Weighted clusters for the spin-1/2 ring-exchange model on the J₁–J₂ Lieb lattice, J = (1, 1), K = 0.3

Spins 1/2 sit on the infinite J₁–J₂ Lieb lattice. Its 2D cell has three sites (A1, A2, B), and B(0,1) is B shifted by (0,1) cells. Each cell's eight bonds form two symmetry classes:
class 1, J₁ = 1: A1–B, A1–B(0,1), A2–B, A2–B(1,0) (first neighbours, making a connected net)
class 2, J₂ = 1: A1–A2, A1–A2(−1,0), A1–A2(0,1), A1–A2(−1,1) (second neighbours, making a connected net)
H = Σ J Sᵢ·Sⱼ + K Σ R counts each bond once, with K = 0.3 and ħ = 1. Each cell has a term R on the rings A1–A2(−1,0)–B–A2, A1–A2(−1,1)–A1(0,1)–B(0,1), A1–A2(−1,1)–B(0,1)–A2(0,1) and A1–A2(0,1)–A1(0,1)–B(0,1). It is the cyclic permutation of the four spins plus its inverse. Bound the ground-state energy per site, e.

Bounds are rounded outwards (lower ones down, upper ones up). Unless stated otherwise, gaps and percentages come from the printed numbers.

Let c₁, c₂ be the means of ⟨S·S⟩ over each class and r that of ⟨R⟩ over the rings. Then e = (4/3)c₁ + (4/3)c₂ + 0.4 r. One bond has S·S = −3/4, 1/4 at total spin 0, 1, with levels −0.75, 0.25. R lies between −2 and 2. Term by term, e ≥ −(8/3) × 0.75 − (4/3) × 0.6 = −2.8000.

Any state bounds e from above. These repeat a unit along the given cell vectors, perhaps with commuting or disjoint gates on top, so that interval arithmetic can evaluate them on the infinite lattice.
optimized unit | repeated by | e ≤
three unentangled spins | (1,0) (0,1) | −0.3611
one 15-site cluster | (2,−1) (1,2) | −0.5503
one 12-site cluster joined by two 4-site gates | (2,0) (1,−2) | −0.5767

For Anderson's cluster bound, spread one cell's total couplings, 4 for c₁, 4 for c₂ and 1.2 for r, over the matching terms in a cluster, to make an operator W. Averaged over its symmetry copies, ⟨W⟩ = 3e in the ground state, so e ≥ λ/3 for its lowest eigenvalue λ. The weights can be tuned, and other terms added with weights that cancel over equivalent places, since neither changes that average. These are six of 45 clusters tried with tuned weights, each the best trade-off of bound and simplicity in its size range, except V, picked as a weaker contrast:
I, B with its four neighbours: B, A1, A2, A1(0,−1), A2(−1,0)
II, A1 with its six neighbours and one further site: A1, B, B(0,1), A2, A2(−1,0), A2(0,1), A2(−1,1), A1(0,−1)
III, A1 with its six neighbours and four further sites: A1, B, B(0,1), A1(0,1), A1(0,−1), A2, A2(−1,0), A2(0,1), A2(−1,1), A1(1,0), A1(−1,0)
IV, a triangle with its eight neighbours and two further sites: A1, A2, B, A1(0,−1), A2(−1,0), A1(1,0), A2(0,1), B(1,0), B(0,1), A1(1,−1), A2(−1,1), A1(0,1), A2(1,0)
V, B with its four neighbours and eight further sites: B, A1, A2, A1(0,−1), A2(−1,0), A1(1,0), A1(−1,0), A2(0,1), A2(0,−1), A1(1,−1), A1(−1,−1), A2(−1,1), A2(−1,−1)
VI, a class-2 square with its twelve neighbours: A1, A2, A1(1,0), A2(0,1), B, B(1,0), B(0,1), B(1,1), A1(0,1), A1(0,−1), A2(1,0), A2(−1,0), A1(1,1), A1(1,−1), A2(1,1), A2(−1,1)

The table has certified lower bounds on e, with the number of free weights in brackets. The gap is from a row's best bound to the best trial state's energy, relative to 0.6767, that state's depth below the infinite-temperature energy 0.1.
cluster | sites | bonds by class | equal weights | tuned weights | added pair terms | added four-site terms | gap | seconds
I | 5 | 4+4 | −0.8667 | none free | none free | none free | 43% | <0.1
II | 8 | 7+6 | −0.8519 | −0.7490 (9) | −0.7400 (12) | −0.7344 (41) | 23% | 0.3
III | 11 | 8+12 | −0.8424 | −0.7071 (6) | −0.7015 (11) | −0.6972 (58) | 18% | 2
IV | 13 | 12+13 | −0.7382 | −0.6909 (17) | −0.6867 (33) | not run | 16% | 4
V | 13 | 4+16 | −1.0402 | −0.7767 (2) | −0.7675 (4) | −0.7600 (28) | 27% | 4
VI | 16 | 16+16 | −0.7108 | −0.6743 (4) | −0.6712 (7) | not run | 14% | 26
On VI, tuned weights close 27% of the gap from −0.7108 and added pair terms 2.3%. The 11 sites of III beat the 13 of V by 0.0628.

Number the sites of VI from 1 to 16. Each row's terms share its weight evenly.
for | terms | equal weight | mean in a ground state of that W | tuned weight
c₁ | 1–5, 1–7, 2–5, 2–6, 3–6, 3–8, 4–7, 4–8 | 2 | −0.093 | 2.95
c₁ | 5–10, 5–12, 6–11, 6–14, 7–9, 7–16, 8–13, 8–15 | 2 | −0.045 | 1.05
c₂ | 1–2, 1–4, 2–3, 3–4 | 1 | −0.273 | 1.89
c₂ | 1–12, 1–16, 2–10, 2–14, 3–11, 3–15, 4–9, 4–13 | 2 | −0.230 | 1.91
c₂ | 9–16, 10–12, 11–14, 13–15 | 1 | −0.494 | 0.2
r | 1–4–9–7, 1–12–5–2, 1–16–7–4, 3–2–6–11, 3–4–8–15, 3–4–13–8, 10–2–1–5, 14–2–3–6 | 0.6 | −0.405 | 0.76
r | 1–16–9–7, 3–15–13–8, 9–16–7–4, 10–12–1–5, 10–12–5–2, 13–4–8–15, 14–2–6–11, 14–11–3–6 | 0.6 | −0.645 | 0.44
Equal weights let c₂ be −0.494 on 9–16 but −0.230 on the equivalent 1–12. Tuning gives these two terms the weights 0.050 and 0.24, and both means become −0.213 in a mixture of the tuned W's lowest states. For total Sᶻ = 0, 1, 2, 3, 4, W's lowest levels are −2.0229, −2.0215, −2.0065, −1.9673, −1.8767, and no other sector goes below the least of them. With these rounded weights, interval Cholesky factorization proves W ≥ −2.0230, so e ≥ −0.6744. The table's −0.6743 comes from a separate certificate, with the weights tuned to seven decimals.

That optimum still tells apart operators that the lattice makes equivalent. Added terms equalize the sets (a), (b) and (c) in turn.
set | added terms | mean just before its turn | weight
(a) | S·S on 1–11, 1–15, 2–9, 2–13, 3–12, 3–16, 4–10, 4–14 | 0.013 | 0.14
(a) | S·S on 9–12, 9–15, 10–11, 10–16, 11–13, 12–14, 13–16, 14–15 | −0.062 | −0.14
(b) | S·S on 1–3, 2–4 | 0.045 | 0.11
(b) | S·S on 9–13, 10–14, 11–15, 12–16 | −0.027 | −0.11
(c) | S·S on 1–6, 1–8, 2–7, 2–8, 3–5, 3–7, 4–5, 4–6 | 0.041 | 0.13
(c) | S·S on 5–14, 5–16, 6–10, 6–15, 7–12, 7–13, 8–9, 8–11 | −0.011 | −0.13
The seven earlier weights are now 2.9, 1.1, 1.9, 1.87, 0.23, 0.75, 0.45. With this rounding, W ≥ −2.0138, so e ≥ −0.6713, a gain of 0.0031. With unrounded weights, the three steps bring 52%, 18% and 30% of the gain. The table's −0.6712 comes from a separate certificate, with the weights tuned to seven decimals.

The best lower bound is the table's entry for VI with added pair terms, whose certificate isn't printed. So −0.6712 ≤ e ≤ −0.5767, which is 0.2156 to 0.3101 below the unentangled state's −0.3611. Diagonalizing 18 sites with periods (2,−2) (1,2) gives an uncertified −0.6393.
uncertified mean | optimum of cluster VI | best trial state | difference × coefficient in e
c₁ | −0.1260 | −0.1122 | 0.0184
c₂ | −0.2061 | −0.2157 | −0.0128
r | −0.5706 | −0.3486 | 0.0888
The last column adds up to 0.0944, which differs from cluster VI's gap of 0.0945 owing to rounding.

Retuning cluster IV, without added terms, at other values of K gives these bounds, beside its uncertified means:
K | e ≥ | c₁ | c₂ | r
−0.3 | −0.7478 | −0.18 | −0.21 | 0.56
−0.1 | −0.6215 | −0.18 | −0.24 | 0.39
0.1 | −0.5742 | −0.09 | −0.32 | −0.19
0.5 | −0.8965 | −0.23 | −0.02 | −0.84
0.7 | −1.1229 | −0.24 | −0.004 | −0.85
1.1 | −1.5812 | −0.25 | 0.01 | −0.86
Used as a trial state at another K, the original ground state has energy e + ((4/3)r)(K − 0.3), which can't be below that row's bound. Since e ≤ −0.5767, K = 1.1 gives r ≥ (−1.5812 + 0.5767)/(16/15) ≥ −0.942 and K = 0.1 gives r ≤ (−0.5742 + 0.5767)/(−4/15) ≤ −0.009.